Two-electron density-matrix bounds for NS₂⁻, (14e, 10o)

The model geometry is C2v, with these bond lengths in Å: each N–S 1.65. Angle: S1–N–S2 122°. H is the Coulomb Hamiltonian of 14 electrons in the 10 natural orbitals of a ¹A₁ CASSCF/cc-pVTZ solution, with 13 inner orbitals (6 a₁, 1 a₂, 1 b₁, 5 b₂) kept full. This finite model is defined by its integrals in double precision, and its lower bounds say nothing about the continuum.

Orbitals (C2v labels; main atomic weights):
1 (a₁): mainly s; S 3s 85%, N 2s 12%
2 (b₂): mainly s; S 3s 88%
3 (a₁): on N; N 2s 61%, N 2p 19%
4 (a₁): σ(N–S); N 2p 59%, S 3p 33%
5 (b₂): σ(N–S); N 2p 50%, S 3p 48%
6 (a₂): nonbonding π; S 3p 99%
7 (b₁): π(N–S); S 3p 50%, N 2p 48%
8 (b₁): π*(N–S); N 2p 50%, S 3p 49%
9 (a₁): σ*(N–S); S 3p 52%, N 2s 18%
10 (b₂): σ*(N–S); S 3p 47%, N 2p 40%

The determinant Φ with occupations |2222222000⟩ lies at −849.5147 hartree. E is H's lowest singlet eigenvalue, in millihartree (mEh) from there, and −E will be called the correlation energy. How closely does each positivity condition bound E, and what does it forbid?

Energy bounds are rounded outwards (lower ones down, upper ones up). The gaps and percentages that follow come from the printed numbers, and are rounded down where marked ≥.

⟨H⟩ is linear in the one- and two-electron density matrices (the moments), so its minimum under conditions that every state obeys is a lower bound, here certified in interval arithmetic. The minimizing moments are called the optimum. With annihilators a, occupations n = a†a and their total N, ⟨B†B⟩ ≥ 0 for any linear combination B of monomials aa (D), a†a† (Q) or a†a (G). For aaa (T1) or a†aa (T2), the three-electron terms cancel in ⟨B†B + BB†⟩ ≥ 0. The moments are spin-invariant, and obey the sum rules ⟨X(N − 14)⟩ = ⟨XS_z⟩ = 0 for X = 1 or a†a. So the 14 electrons form 28 singlet and 63 triplet pairs, and the 6 holes 6 and 9. The 737 distinct moments fill blocks of these sizes.
operators | A₁ | A₂ | B₁ | B₂
D, Q, spin 0 | 20 | 10 | 11 | 14
D, Q, spin 1 | 10 | 10 | 11 | 14
G, spin 0 | 30 | 20 | 22 | 28
G, spin 1 | 30 | 20 | 22 | 28
T1, spin 1/2 | 88 | 77 | 78 | 87
T1, spin 3/2 | 26 | 34 | 30 | 30
T2, spin 1/2 | 268 | 232 | 236 | 264
T2, spin 3/2 | 114 | 111 | 108 | 117

H couples Φ by V = 77 mEh to a function with occupations |2222202200⟩ that lies Δ = 480 above it, so those two alone reach about Δ/2 − √(V² + Δ²/4) = −12. Full CI (1,294 ¹A₁ functions) gives a state Ψ with the leading weights |2222222000⟩ 0.911, |2222202200⟩ 0.016, |2222220200⟩ 0.012, |2222121101⟩ 0.011, |2221221110⟩ 0.010, |2221122011⟩ 0.0072 and occupations 1.998, 1.998, 1.993, 1.963, 1.962, 1.953, 1.949, 0.104, 0.043, 0.038. Ψ proves E ≤ −119.549 and is numerically exact, so a lower bound's gap to that is its own slack. Among cheaper upper bounds, CISD (74 functions) gives −109.5, CISDT (308 functions) gives −113.4 and CISDTQ (785 functions) gives −119.30.

In the ladder, Pauli caps each spin orbital at one electron. An eigenvalue is the least value of a condition's mean square over B with coefficients of norm 1, and the last column has those below −10⁻⁵ of the next two conditions, at each optimum.
conditions | E ≥ | gap | gap over −E | seconds | eigenvalues
D | −14534 | 14414.451 | 12057% | 0.3 | Q −3.6, G −23
D+Pauli | −10288 | 10168.451 | 8506% | 0.3 | Q −1.0, G −10
DQ | −635 | 515.451 | 431% | 0.5 | G −1.2, T1 −0.28
DG | −177.9 | 58.351 | 49% | 0.5 | Q −0.16, T1 −0.14
DQG | −133.16 | 13.611 | 11% | 0.5 | T1 −0.0053, T2 −0.0084
DQG+T1 | −130.04 | 10.491 | 8.8% | 1.6 | T2 −0.0051
DQG+T2 | −120.484 | 0.935 | 0.78% | 13 | –
DQG+T1+T2 | −120.484 | 0.935 | 0.78% | 14 | –

D alone lets orbital 1 [mainly s] hold 4.29 electrons, and Pauli closes 29% of the D gap.

The D+Pauli optimum violates Q, for example on orbital 2 [mainly s]. For B = a†₂↑a†₂↓, B†B = (1−n₂↑)(1−n₂↓) = 1 − n₂↑ − n₂↓ + n₂↑n₂↓ has the rounded mean 0.000 in Ψ, but −0.976 in that optimum. In all, Q closes 95% of the D+Pauli gap. Imposing this inequality alone gives E ≥ −10254, or 0.4% of the gain from Q.

The DQ optimum violates G, for example on orbitals 9, 10 [σ*(N–S)]. For B = a†₉↑a₁₀↑, B†B = (1−n₉↑)n₁₀↑ = n₁₀↑ − n₉↑n₁₀↑ has the mean 0.018 in Ψ, but −0.083 in that optimum. In all, G closes 97% of the DQ gap. Imposing this inequality alone gives E ≥ −628, or 1.4% of the gain from G. All of G on these 2 orbitals gives E ≥ −623, or 2.4% of that gain.

The DG optimum violates Q, for example on orbital 6 [nonbonding π]. For B = a†₆↑a†₆↓, B†B = (1−n₆↑)(1−n₆↓) = 1 − n₆↑ − n₆↓ + n₆↑n₆↓ has the mean 0.018 in Ψ, but −0.041 in that optimum. In all, Q closes 77% of the DG gap. Imposing this inequality alone gives E ≥ −176.9, or 2.2% of the gain from Q.

The DQG optimum violates T1, for example on orbitals 4, 5 [σ(N–S)] and 9 [σ*(N–S)]. For B = a₉↑a₅↑a₄↑ (braces are anticommutators), {B†, B} = n₄↑n₅↑n₉↑ + (1−n₄↑)(1−n₅↑)(1−n₉↑) = 1 − n₄↑ − n₅↑ − n₉↑ + n₄↑n₅↑ + n₄↑n₉↑ + n₅↑n₉↑ has the mean 0.0017 in Ψ, but −0.0017 in that optimum. In all, T1 closes 23% of the DQG gap. Imposing this inequality alone gives E ≥ −133.07, or 2.9% of the gain from T1. All of T1 on these 3 orbitals gives E ≥ −133.07, or 2.9% of that gain.

The DQG optimum violates T2, for example on orbitals 5 [σ(N–S)], 6 [nonbonding π], 8 [π*(N–S)] and 9, 10 [σ*(N–S)]. Take B₁ = a†₆↓a₁₀↑a₉↑ and B₂ = a†₈↓a₁₀↑a₅↑.
rounded mean of | Ψ | DQG
{B₁†, B₁} = (1−n₆↓)n₉↑n₁₀↑ + n₆↓(1−n₉↑)(1−n₁₀↑) = n₆↓ − n₆↓n₉↑ − n₆↓n₁₀↑ + n₉↑n₁₀↑ | 0.9413 | 0.9416
{B₂†, B₂} = n₅↑(1−n₈↓)n₁₀↑ + (1−n₅↑)n₈↓(1−n₁₀↑) | 0.0055 | 0.0004
{B₁†, B₂} = [n₁₀↑ + (1−n₁₀↑)]a†₈↓a†₉↑a₆↓a₅↑ = a†₈↓a†₉↑a₆↓a₅↑ | 0.0390 | 0.0521
In the last column the cross term's size exceeds the Cauchy–Schwarz limit √(0.9416×0.0004) = 0.0194. For B = B₁ − 12B₂, ⟨B†B + BB†⟩ = 0.9416 + 144×0.0004 − 24×0.0521 = −0.2512, against 0.7973 in Ψ. In all, T2 closes 93% of the DQG gap. Imposing this 2×2 block alone gives E ≥ −133.09, or 0.6% of the gain from T2. All of T2 on these 5 orbitals gives E ≥ −133.03, or 1.0% of that gain.

The DQG+T1 optimum violates T2, for example on orbitals 3 [on N], 4 [σ(N–S)] and 9 [σ*(N–S)]. Take B₁ = a†₃↓a₉↓a₄↑ and B₂ = a†₃↓a₉↓a₃↑.
rounded mean of | Ψ | DQG+T1
{B₁†, B₁} = (1−n₃↓)n₄↑n₉↓ + n₃↓(1−n₄↑)(1−n₉↓) = n₃↓ − n₃↓n₄↑ − n₃↓n₉↓ + n₄↑n₉↓ | 0.0114 | 0.0114
{B₂†, B₂} = n₃↑(1−n₃↓)n₉↓ + (1−n₃↑)n₃↓(1−n₉↓) | 0.0005 | 0.0000
{B₁†, B₂} = [(1−n₃↓)n₉↓ − n₃↓(1−n₉↓)]a†₄↑a₃↑ = −(n₃↓ − n₉↓)a†₄↑a₃↑ | −0.0005 | −0.0033
In the last column B₂ has a mean square of about zero, which by Cauchy–Schwarz leaves no room for such a cross term. For B = B₁ + 3B₂, ⟨B†B + BB†⟩ = 0.0114 + 9×0.0000 − 6×0.0033 = −0.0084, against 0.0129 in Ψ. In all, T2 closes 91% of the DQG+T1 gap. Imposing this 2×2 block alone gives E ≥ −129.96, or 0.8% of the gain from T2. All of T2 on these 3 orbitals gives E ≥ −129.72, or 3.3% of that gain.

The optima's moments, here and above, are uncertified. In this selection, n with no arrow counts both spins, and S is an orbital's spin.
rounded mean of | Ψ | DQG+T1+T2 | DQG+T1 | DQG | DQ
n₁ | 1.998 | 1.998 | 1.997 | 1.997 | 1.987
n₂ | 1.998 | 1.998 | 1.997 | 1.997 | 1.983
n₃ | 1.993 | 1.992 | 1.987 | 1.986 | 1.939
n₄ | 1.963 | 1.962 | 1.956 | 1.954 | 1.704
n₅ | 1.962 | 1.961 | 1.959 | 1.958 | 1.703
n₆ | 1.953 | 1.951 | 1.944 | 1.942 | 1.750
n₇ | 1.949 | 1.948 | 1.941 | 1.939 | 1.693
n₈ | 0.104 | 0.107 | 0.124 | 0.131 | 0.623
n₉ | 0.043 | 0.044 | 0.049 | 0.049 | 0.309
n₁₀ | 0.038 | 0.039 | 0.045 | 0.046 | 0.308
a†₈↑a†₈↓a₆↓a₆↑ | −0.123 | −0.123 | −0.132 | −0.129 | −0.136
a†₈↑a†₈↓a₇↓a₇↑ | −0.110 | −0.111 | −0.126 | −0.129 | −0.272
a†₉↑a†₉↓a₄↓a₄↑ | −0.075 | −0.077 | −0.089 | −0.098 | −0.328
S₇·S₈ | −0.015 | −0.015 | −0.014 | −0.012 | −0.005
S₅·S₁₀ | −0.012 | −0.012 | −0.012 | −0.010 | −0.004

So −120.484 ≤ E ≤ −119.549. CISD provably holds at least 109.5/133.16 ≥ 82.2% of the correlation energy by DQG, and 109.5/120.484 ≥ 90.8% by DQG+T1+T2.